From DQ towards DQG, one inequality at a time: 1H-1,2,4-triazole (C₂H₃N₃), (6e, 5o)

The model geometry is planar Cs, with these bond lengths in Å: C1–N1 1.35; C1–N3 1.31; C2–N1 1.31; C2–N2 1.35; N2–N3 1.34; C1–H1 1.07; C2–H2 1.07; N2–H3 1.01. Angles: N3–C1–N1 114°, C2–N1–C1 104°, H1–C1–N1 123°, H2–C2–N1 126°, H3–N2–N3 121°. H is the Coulomb Hamiltonian of 6 electrons in the 5 natural orbitals of a ¹A′ CASSCF/cc-pVDZ solution, with 15 inner orbitals (15 a′) kept full. This finite model is defined by its integrals in double precision, and its lower bounds say nothing about the continuum.

Orbitals (Cs labels; main atomic weights):
1 (a″): π(C2–N2, N2–N3); N2 2p 72%, C2 2p 15%
2 (a″): π(C1–N1, C2–N1); N1 2p 52%, C1 2p 30%
3 (a″): π(C2–N1, C1–N3); N3 2p 46%, C2 2p 25%
4 (a″): π*(C–N, N–N); N3 2p 35%, C1 2p 24%, C2 2p 22%
5 (a″): π*(C1–N1, C2–N1); N1 2p 39%, C2 2p 28%, C1 2p 26%

The determinant Φ with occupations |22200⟩ lies at −240.8249 hartree. E is H's lowest singlet eigenvalue, in millihartree (mEh) from there, and −E will be called the correlation energy. Starting from the DQ lower bound, how much does each short violated inequality of type G buy?

Energy bounds are rounded outwards (lower ones down, upper ones up). The gaps and percentages that follow come from the printed numbers.

⟨H⟩ is linear in the one- and two-electron density matrices (the moments), so its minimum under conditions that every state obeys is a lower bound, here certified in interval arithmetic. The minimizing moments are called the optimum. With annihilators a, occupations n = a†a and their total N, ⟨B†B⟩ ≥ 0 for any linear combination B of monomials aa (D), a†a† (Q) or a†a (G). The moments are spin-invariant, and obey the sum rules ⟨X(N − 6)⟩ = ⟨XS_z⟩ = 0 for X = 1 or a†a.

Full CI (50 ¹A′ functions) gives a state Ψ with the leading weights |22200⟩ 0.932, |22020⟩ 0.023, |21111⟩ 0.015, |20202⟩ 0.013, |12111⟩ 0.0040, |22002⟩ 0.0031 and occupations 1.988, 1.951, 1.922, 0.080, 0.059. Ψ proves E ≤ −57.91 and is numerically exact, so a lower bound's gap to that is its own slack. DQ gives E ≥ −120.0, a gap of 107% of the correlation energy, and DQG gives E ≥ −62.03 (7.1%, in 0.05 s). Each step below finds a few monomials that expose a violation in the last optimum, imposes the condition on all their combinations (a small block of its matrix), and minimizes again. Progress is given as a share of the way from DQ to DQG. Moments are uncertified, and those of the DQ optimum include the occupations 1.975, 1.886, 1.874, 0.137, 0.127.

Step 1. The optimum violates G on orbitals 4 [π*(C–N, N–N)] and 5 [π*(C1–N1, C2–N1)]. Take B₁ = a†₅↓a₄↓ and B₂ = a†₄↑a₅↑.
rounded mean of | Ψ | DQ
B₁†B₁ = n₄↓(1−n₅↓) = n₄↓ − n₄↓n₅↓ | 0.036 | 0.006
B₂†B₂ = (1−n₄↑)n₅↑ = n₅↑ − n₄↑n₅↑ | 0.026 | 0.001
B₁†B₂ = a†₄↓a₅↓a†₄↑a₅↑ = a†₄↑a†₄↓a₅↓a₅↑ | 0.012 | 0.054
In the last column the cross term's size exceeds the Cauchy–Schwarz limit √(0.006×0.001) = 0.002. For B = B₁ − B₂, ⟨B†B⟩ = 0.006 + 0.001 − 2×0.054 = −0.101, against 0.038 in Ψ. Then E ≥ −116.4, up by 3.6, and 6.2% of the way.

Step 2. The optimum violates G on orbitals 2 [π(C1–N1, C2–N1)], 3 [π(C2–N1, C1–N3)], 4 [π*(C–N, N–N)] and 5 [π*(C1–N1, C2–N1)]. Take B₁ = a†₄↑a₃↑, B₂ = a†₃↓a₄↓ and B₃ = a†₂↑a₅↑.
rounded mean of | Ψ | after step 1
B₁†B₁ = n₃↑(1−n₄↑) = n₃↑ − n₃↑n₄↑ | 0.951 | 0.921
B₂†B₂ = (1−n₃↓)n₄↓ = n₄↓ − n₃↓n₄↓ | 0.030 | 0.070
B₃†B₃ = (1−n₂↑)n₅↑ = n₅↑ − n₂↑n₅↑ | 0.018 | 0.066
B₁†B₂ = a†₃↑a₄↑a†₃↓a₄↓ = a†₃↑a†₃↓a₄↓a₄↑ | −0.151 | −0.233
B₁†B₃ = a†₃↑a₄↑a†₂↑a₅↑ = −a†₂↑a†₃↑a₅↑a₄↑ | 0.044 | 0.245
B₂†B₃ = a†₄↓a₃↓a†₂↑a₅↑ = −a†₂↑a†₄↓a₅↑a₃↓ | −0.012 | 0.005
For B = B₁ + 2B₂ − 2B₃, the last column gives ⟨B†B⟩ = 0.921 + 4×0.070 + 4×0.066 − 4×0.233 − 4×0.245 − 8×0.005 = −0.487, against 0.459 in Ψ. Then E ≥ −108.0, up by 8.4, and 21% of the way.

Step 3. The optimum violates G on orbital 4 [π*(C–N, N–N)]. For B = a†₄↑a₄↓, B†B = (1−n₄↑)n₄↓ = n₄↓ − n₄↑n₄↓ has the mean 0.010 in Ψ, but −0.013 in that optimum. Then E ≥ −107.6, up by 0.4, and 21% of the way.

Step 4. The optimum violates G on orbitals 2 [π(C1–N1, C2–N1)], 3 [π(C2–N1, C1–N3)], 4 [π*(C–N, N–N)] and 5 [π*(C1–N1, C2–N1)]. Take B₁ = a†₅↑a₃↑, B₂ = a†₃↓a₅↓ and B₃ = a†₂↑a₄↑.
rounded mean of | Ψ | after step 3
B₁†B₁ = n₃↑(1−n₅↑) = n₃↑ − n₃↑n₅↑ | 0.945 | 0.914
B₂†B₂ = (1−n₃↓)n₅↓ = n₅↓ − n₃↓n₅↓ | 0.013 | 0.056
B₃†B₃ = (1−n₂↑)n₄↑ = n₄↑ − n₂↑n₄↑ | 0.010 | 0.049
B₁†B₂ = a†₃↑a₅↑a†₃↓a₅↓ = a†₃↑a†₃↓a₅↓a₅↑ | −0.055 | −0.155
B₁†B₃ = a†₃↑a₅↑a†₂↑a₄↑ = a†₂↑a†₃↑a₅↑a₄↑ | −0.044 | −0.199
B₂†B₃ = a†₅↓a₃↓a†₂↑a₄↑ = −a†₂↑a†₅↓a₄↑a₃↓ | 0.004 | −0.004
For B = B₁ + 2B₂ + 3B₃, the last column gives ⟨B†B⟩ = 0.914 + 4×0.056 + 9×0.049 − 4×0.155 − 6×0.199 − 12×0.004 = −0.283, against 0.651 in Ψ. Then E ≥ −106.3, up by 1.3, and 24% of the way.

Step 5. The optimum violates G on orbitals 1 [π(C2–N2, N2–N3)], 2 [π(C1–N1, C2–N1)] and 3 [π(C2–N1, C1–N3)]. Take B₁ = a†₁↑a₂↓ and B₂ = a†₃↑a₃↓.
rounded mean of | Ψ | after step 4
B₁†B₁ = (1−n₁↑)n₂↓ = n₂↓ − n₁↑n₂↓ | 0.006 | 0.008
B₂†B₂ = (1−n₃↑)n₃↓ = n₃↓ − n₃↑n₃↓ | 0.011 | −0.003
B₁†B₂ = a†₂↓a₁↑a†₃↑a₃↓ = a†₂↓a†₃↑a₃↓a₁↑ | −0.003 | −0.011
The last column's −0.003 for B₂ is already impossible, and the cross term makes it worse. For B = B₁ + B₂, ⟨B†B⟩ = 0.008 − 0.003 − 2×0.011 = −0.017, against 0.011 in Ψ. Then E ≥ −106.1, up by 0.2, and 24% of the way.

Step 6. The optimum violates G on orbitals 4 [π*(C–N, N–N)] and 5 [π*(C1–N1, C2–N1)]. Take B₁ = a†₄↑a₄↓ and B₂ = a†₅↑a₅↓.
rounded mean of | Ψ | after step 5
B₁†B₁ = (1−n₄↑)n₄↓ = n₄↓ − n₄↑n₄↓ | 0.010 | 0.000
B₂†B₂ = (1−n₅↑)n₅↓ = n₅↓ − n₅↑n₅↓ | 0.010 | −0.003
B₁†B₂ = a†₄↓a₄↑a†₅↑a₅↓ = a†₄↓a†₅↑a₅↓a₄↑ | −0.005 | 0.012
The last column's −0.003 for B₂ is already impossible, and the cross term makes it worse. For B = B₁ − B₂, ⟨B†B⟩ = 0.000 − 0.003 − 2×0.012 = −0.027, against 0.030 in Ψ. Then E ≥ −105.4, up by 0.7, and 25% of the way.

Step 7. The optimum violates G on orbitals 2 [π(C1–N1, C2–N1)], 3 [π(C2–N1, C1–N3)], 4 [π*(C–N, N–N)] and 5 [π*(C1–N1, C2–N1)]. Take B₁ = a†₅↑a₃↑, B₂ = a†₂↑a₄↑ and B₃ = a†₂↓a₄↓.
rounded mean of | Ψ | after step 6
B₁†B₁ = n₃↑(1−n₅↑) = n₃↑ − n₃↑n₅↑ | 0.945 | 0.921
B₂†B₂ = (1−n₂↑)n₄↑ = n₄↑ − n₂↑n₄↑ | 0.010 | 0.050
B₃†B₃ = (1−n₂↓)n₄↓ = n₄↓ − n₂↓n₄↓ | 0.010 | 0.050
B₁†B₂ = a†₃↑a₅↑a†₂↑a₄↑ = a†₂↑a†₃↑a₅↑a₄↑ | −0.044 | −0.184
B₁†B₃ = a†₃↑a₅↑a†₂↓a₄↓ = a†₂↓a†₃↑a₅↑a₄↓ | −0.069 | −0.150
B₂†B₃ = a†₄↑a₂↑a†₂↓a₄↓ = −a†₂↓a†₄↑a₄↓a₂↑ | 0.006 | −0.001
For B = B₁ + 3B₂ + 2B₃, the last column gives ⟨B†B⟩ = 0.921 + 9×0.050 + 4×0.050 − 6×0.184 − 4×0.150 − 12×0.001 = −0.145, against 0.607 in Ψ. Then E ≥ −105.1, up by 0.3, and 26% of the way.

Step 8. The optimum violates G on orbitals 2 [π(C1–N1, C2–N1)], 3 [π(C2–N1, C1–N3)], 4 [π*(C–N, N–N)] and 5 [π*(C1–N1, C2–N1)]. Take B₁ = a†₅↓a₂↓, B₂ = a†₃↓a₄↓ and B₃ = a†₂↑a₅↑.
rounded mean of | Ψ | after step 7
B₁†B₁ = n₂↓(1−n₅↓) = n₂↓ − n₂↓n₅↓ | 0.964 | 0.925
B₂†B₂ = (1−n₃↓)n₄↓ = n₄↓ − n₃↓n₄↓ | 0.030 | 0.068
B₃†B₃ = (1−n₂↑)n₅↑ = n₅↑ − n₂↑n₅↑ | 0.018 | 0.063
B₁†B₂ = a†₂↓a₅↓a†₃↓a₄↓ = −a†₂↓a†₃↓a₅↓a₄↓ | 0.044 | 0.186
B₁†B₃ = a†₂↓a₅↓a†₂↑a₅↑ = a†₂↑a†₂↓a₅↓a₅↑ | −0.115 | −0.163
B₂†B₃ = a†₄↓a₃↓a†₂↑a₅↑ = −a†₂↑a†₄↓a₅↑a₃↓ | −0.012 | 0.009
For B = B₁ − 3B₂ + 3B₃, the last column gives ⟨B†B⟩ = 0.925 + 9×0.068 + 9×0.063 − 6×0.186 − 6×0.163 − 18×0.009 = −0.152, against 0.658 in Ψ. Then E ≥ −104.8, up by 0.3, and 26% of the way.

Step 9. The optimum violates G on orbitals 1 [π(C2–N2, N2–N3)], 2 [π(C1–N1, C2–N1)] and 3 [π(C2–N1, C1–N3)]. Take B₁ = a†₂↓a₃↓ and B₂ = a†₁↑a₃↑.
rounded mean of | Ψ | after step 8
B₁†B₁ = (1−n₂↓)n₃↓ = n₃↓ − n₂↓n₃↓ | 0.0216 | 0.0102
B₂†B₂ = (1−n₁↑)n₃↑ = n₃↑ − n₁↑n₃↑ | 0.0056 | 0.0043
B₁†B₂ = a†₃↓a₂↓a†₁↑a₃↑ = −a†₁↑a†₃↓a₃↑a₂↓ | 0.0032 | 0.0092
In the last column the cross term's size exceeds the Cauchy–Schwarz limit √(0.0102×0.0043) = 0.0066. For B = B₁ − B₂, ⟨B†B⟩ = 0.0102 + 0.0043 − 2×0.0092 = −0.0039, against 0.0208 in Ψ. Then E ≥ −104.7, up by 0.1, and 26% of the way.

Step 10. The optimum violates G on orbitals 3 [π(C2–N1, C1–N3)], 4 [π*(C–N, N–N)] and 5 [π*(C1–N1, C2–N1)]. Take B₁ = a†₃↑a₄↓, B₂ = a†₄↑a₄↓ and B₃ = a†₅↑a₅↓.
rounded mean of | Ψ | after step 9
B₁†B₁ = (1−n₃↑)n₄↓ = n₄↓ − n₃↑n₄↓ | 0.0301 | 0.0631
B₂†B₂ = (1−n₄↑)n₄↓ = n₄↓ − n₄↑n₄↓ | 0.0100 | 0.0054
B₃†B₃ = (1−n₅↑)n₅↓ = n₅↓ − n₅↑n₅↓ | 0.0100 | 0.0051
B₁†B₂ = −n₄↓a†₄↑a₃↑ | −0.0003 | 0.0090
B₁†B₃ = a†₄↓a₃↑a†₅↑a₅↓ = a†₄↓a†₅↑a₅↓a₃↑ | 0.0000 | −0.0140
B₂†B₃ = a†₄↓a₄↑a†₅↑a₅↓ = a†₄↓a†₅↑a₅↓a₄↑ | −0.0050 | 0.0052
For B = B₁ − 2B₂ + 2B₃, the last column gives ⟨B†B⟩ = 0.0631 + 4×0.0054 + 4×0.0051 − 4×0.0090 − 4×0.0140 − 8×0.0052 = −0.0285, against 0.1513 in Ψ. Then E ≥ −104.4, up by 0.3, and 27% of the way.

Some later steps, taken in the same way:
step | type | the block's lowest eigenvalue | E ≥ | of the way | gap over −E
15 | G | −0.0036 | −103.5 | 28% | 79%
20 | G | −0.0011 | −103.3 | 29% | 78%
22 | G | −0.00020 | −103.3 | 29% | 78%

At step 10, withdrawing the block of step 1, 2, 3, 4, 5, 6, 7, 8, 9 or 10 would cost 0.4, 3.4, under 0.1, 0.8, under 0.1, under 0.1, 0.2, 0.2, 0.1 or 0.3 mEh. After step 22 the search finds nothing more to add. After step 22, the whole matrix still has an eigenvalue of −0.20 in G.